The head of the 1 ← 0 band of ²⁸Si¹⁹F⁻

For the ³Σ⁻ state of ²⁸Si¹⁹F⁻, with electron spin ignored, let ρ = r/(1.709 Å) > 0 be the scaled bond length and z = 1 − 1/ρ. At rotational quantum number J, in cm⁻¹,

H_J = 0.5101(−d²/dρ² + J(J + 1)/ρ²) + V, V = 205200z² − 279000z³ − 24000z⁴ − 254000z⁵ + 2700000z⁶.

The constant B = 0.5101 belongs to the reduced mass 11.315 u. V was fitted to CCSD(T)/def2-TZVPPD energies from 1.49 to 2.17 Å (rms error 3 cm⁻¹ about its unrounded minimum) and made to keep a single well outside that range; the rounded numbers define H_J.

Its eigenvalues are E(v, J), v = 0, 1, …. The R branch has lines R(J) = E(1, J + 1) − E(0, J). Find a J at which they stop rising and turn back, and prove it. All claims are about this model, not about experiment.

Bounds, including derived ones, are rounded outwards (lower ones down, upper ones up). Widths come from the rounded bounds, not all of which are printed.

An uncertified grid solution has rotational constants B₀ = 0.507242 and B₁ = 0.501518. With m = J + 1 the lines are then near 636.19 + 1.00876m − 0.005724m², highest at J ≈ 87.1. The centrifugal term −4Dm³, with D = 0.5101²/205200 = 1.27×10⁻⁶, moves this to 78.7, and the grid's own lines peak at J = 78. A proof needs opposite signs for

R(78) − R(77) = E(1, 79) − E(1, 78) − E(0, 78) + E(0, 77),
R(79) − R(78) = E(1, 80) − E(1, 79) − E(0, 79) + E(0, 78).

Upper bounds alone decide neither. Sharp lower bounds up to v = 1 need a rough one on v = 2. Sturm's theorem gives V ≥ 128000(z + 0.006)² − 13 on z < 1. This Kratzer potential has the exact levels 128000·1.006²·(1 − g/n²) − 13, with g = 128000/0.5101 = 250931.190 and n = v + ½ + √(g + (J + ½)²). Hence E(2, 77) ≥ 4253.9 (n = 509.389968), E(2, 78) ≥ 4329.5 (n = 509.543824), E(2, 79) ≥ 4406 (n = 509.699606) and E(2, 80) ≥ 4483.4 (n = 509.857310).

At J = 79, the 2 functions ρ^(613.9 + k) exp(−600ρ), k = 0, 1, have Ritz values θ = 3477.08, 4077.21, rounded up. The residuals (H − θᵢ)φᵢ of the Ritz vectors have the Gram matrix

G ≈ [241.7, −102.8; −102.8, 907.9].

The distances to 4406 are d = 928.9, 328.8. Lehmann's lower bounds are the eigenvalues of the matrix form of Temple's formula,

θᵢδᵢⱼ − Gᵢⱼ/√(dᵢdⱼ) ≈ [3476.82, 0.19; 0.19, 4074.44],

namely E(0, 79) ≥ 3476.81 and E(1, 79) ≥ 4074.44.

The table's first two rows take their upper bounds from ρ^613.9 to ρ^614.9, times exp(−600ρ), and each later row adds one power at either end. Widths of enclosures are relative to 2B = 1.0202, the spacing of lines near the band's origin. Bounds that are not printed are kept to 7 decimals. Lehmann's times leave out optimizing the Kratzer potential and the exponents.

lower bounds | width of E(0, 79) | width of E(1, 79) | R(78) − R(77) | R(79) − R(78) | time
Kratzer | 5760% | 16000% | [−222, 223] | [−222, 223] | 200 ms
Lehmann, 2 functions | 26% | 272% | [−3.2, 3.2] | [−3.1, 3.1] | 30 ms
Lehmann, 4 functions | 0.48% | 264% | [−2.7, 2.8] | [−2.7, 2.7] | 30 ms
Lehmann, 6 functions | 0.032% | 0.58% | [−0.006, 0.008] | [−0.020, −0.007] | 30 ms
Lehmann, 8 functions | 5.9×10⁻⁵% | 0.013% | [0.00090, 0.00114] | [−0.01365, −0.01334] | 30 ms
Lehmann, 10 functions | 9.8×10⁻⁶% | 0.00087% | [0.001024, 0.001042] | [−0.013489, −0.013469] | 40 ms
Lehmann, 12 functions | 9.8×10⁻⁶% | 9.8×10⁻⁶% | [0.0010329, 0.0010333] | [−0.0134791, −0.0134786] | 50 ms

Both signs are first decided with 8 functions. The last row gives

J | E(0, J) | E(1, J + 1) | R(J)
77 | [3322.6369202, 3322.6369203] | [4000.0027645, 4000.0027646] | [677.3658442, 677.3658444]
78 | [3399.3320608, 3399.3320609] | [4076.6989382, 4076.6989383] | [677.3668773, 677.3668775]
79 | [3476.9461946, 3476.9461947] | [4154.2995931, 4154.2995933] | [677.3533984, 677.3533987]

So the R branch of ²⁸Si¹⁹F⁻ turns back at J = 78, about 41.2 cm⁻¹ above the band's origin. The rigid estimate 87.1 is 9 lines too late, and the corrected one, 78.7, is 1 line too late.

Gaps and ratios use the printed bounds unless stated. Intermediate decimals and uncertified values are each rounded from full precision.